Sums of squares for the compass ladder in a field

Each cell n ∈ ℤ has two spins ½, with Pauli matrices (Xₙ, Yₙ, Zₙ) and (X′ₙ, Y′ₙ, Z′ₙ), and

H = Σₙ [−XₙXₙ₊₁ − X′ₙX′ₙ₊₁ − ZₙZ′ₙ − Zₙ − Z′ₙ].

Bound the ground-state energy per cell, e, by writing H as a constant plus squares.

Bounds are rounded outwards (lower ones down, upper ones up), but values after ≈ are rounded to the nearest. Gaps come from the printed numbers.

Term by term, e ≥ −5. Anticommuting terms do better: (−X′₁X′₂ − Z′₁)² = 2 and (−X₁X₂ − Z₁Z′₁)² = 2, which leaves −Z₁, so e ≥ −1 − √2 − √2 ≥ −3.829.

A square A†A has a nonnegative mean, and a Pauli string's lies in [−1, 1]. Write ≃ for equality once summed over translates.
A = 12 − 8Z₁ − 3Z₁Z′₁ − 6X₁X₂ has A†A = 253 − 192Z₁ + 48Z′₁ − 72Z₁Z′₁ − 144X₁X₂.
B = 12 − 8Z′₁ − 3Z₁Z′₁ − 6X′₁X′₂ has B†B = 253 + 48Z₁ − 192Z′₁ − 72Z₁Z′₁ − 144X′₁X′₂.
The summand of H is then ≃ (1/144) A†A + (1/144) B†B − 253/72, so e ≥ −253/72 ≈ −3.5139.

A better choice:
C = 7 + 2Z₂ − 4Z₂Z′₂ − 11X′₁X′₂ − 8iX′₁Y′₂ has C†C = 254 + 28Z₂ − 192Z′₂ − 56Z₂Z′₂ − 154X′₁X′₂ + 20X′₁Z₂X′₂ ≃ 254 + 28Z₁ − 192Z′₁ − 56Z₁Z′₁ − 154X′₁X′₂ + 20X′₁Z₂X′₂.
D = 3 − 5Z₂ + 5iX₁Y₂ − 3Y₁Y₂ has D†D = 68 − 30Z₁ − 30Z₂ − 50X₁X₂ − 18Y₁Y₂ ≃ 68 − 60Z₁ − 50X₁X₂ − 18Y₁Y₂.
E = 5 − 2Z₂ − 3Z₂Z′₂ + Y₁Y₂ + iX′₁Y′₂ − 2X₂X₃ has E†E = 44 − 20Z₂ + 12Z′₂ − 30Z₂Z′₂ + 10Y₁Y₂ − 20X₂X₃ − 6X′₁Z₂X′₂ ≃ 44 − 20Z₁ + 12Z′₁ − 30Z₁Z′₁ − 20X₁X₂ + 10Y₁Y₂ − 6X′₁Z₂X′₂.
The summand of H is then ≃ 0.00649 C†C + 0.0116 D†D + 0.0209 E†E − 3.35686 − 0.06772 Z₁ − 0.00472 Z′₁ − 0.00956 Z₁Z′₁ − 0.002 X₁X₂ − 0.0002 Y₁Y₂ − 0.00054 X′₁X′₂ − 0.0044 X′₁Z₂X′₂, so e ≥ −3.446, after subtracting the sizes of the leftover strings.

Matrix-product states of bond dimension χ give e ≤ −3.132 (χ = 2) and −3.261 (χ = 4 to 32). From its unrounded means, the best has ⟨C†C⟩ = 16.6, ⟨D†D⟩ = 3.0 and ⟨E†E⟩ = 1.42. With their weights these contribute 0.108 + 0.035 + 0.030 = 0.173 to its excess of about 0.185 over −3.446, and the leftover strings the rest. The best product state found has −3.000, which puts the correlation energy at about 0.261. Gaps to −3.261 below are fractions of that.

A semidefinite program finds the best squares built from all strings, of limited length, in a window of sites (ordered 1, 1′, 2, …), with leftover terms of H bounded by their size:

most factors | most sites spanned | window | strings | e ≥ | gap | time
1 | 1 | 4 | 13 | −3.829 | 218% | 0.01 s
1 | 1 | 12 | 37 | −3.636 | 144% | 0.02 s
2 | 2 | 4 | 40 | −3.494 | 89% | 0.02 s
2 | 2 | 10 | 112 | −3.290 | 11% | 0.07 s
2 | 3 | 6 | 100 | −3.325 | 25% | 0.04 s
3 | 3 | 4 | 112 | −3.494 | 89% | 0.03 s
3 | 3 | 6 | 208 | −3.325 | 25% | 0.2 s
2 | 3 | 10 | 184 | −3.273 | 4.6% | 0.3 s
3 | 3 | 8 | 304 | −3.284 | 8.8% | 2 s
3 | 4 | 6 | 397 | −3.325 | 25% | 0.5 s
4 | 4 | 6 | 640 | −3.325 | 25% | 3 s

So −3.273 ≤ e ≤ −3.261. The lower bound comes from the row (2, 3, 10), by a separate certificate that is not printed.

uncertified mean | best row's optimum | trial state
XₙXₙ₊₁ | 0.303 | 0.275
X′ₙX′ₙ₊₁ | 0.303 | 0.275
ZₙZ′ₙ | 0.846 | 0.863
Zₙ | 0.910 | 0.924
Z′ₙ | 0.910 | 0.924
YₙYₙ₊₁ | −0.235 | −0.234
X′ₙZₙ₊₁X′ₙ₊₁ | 0.254 | 0.243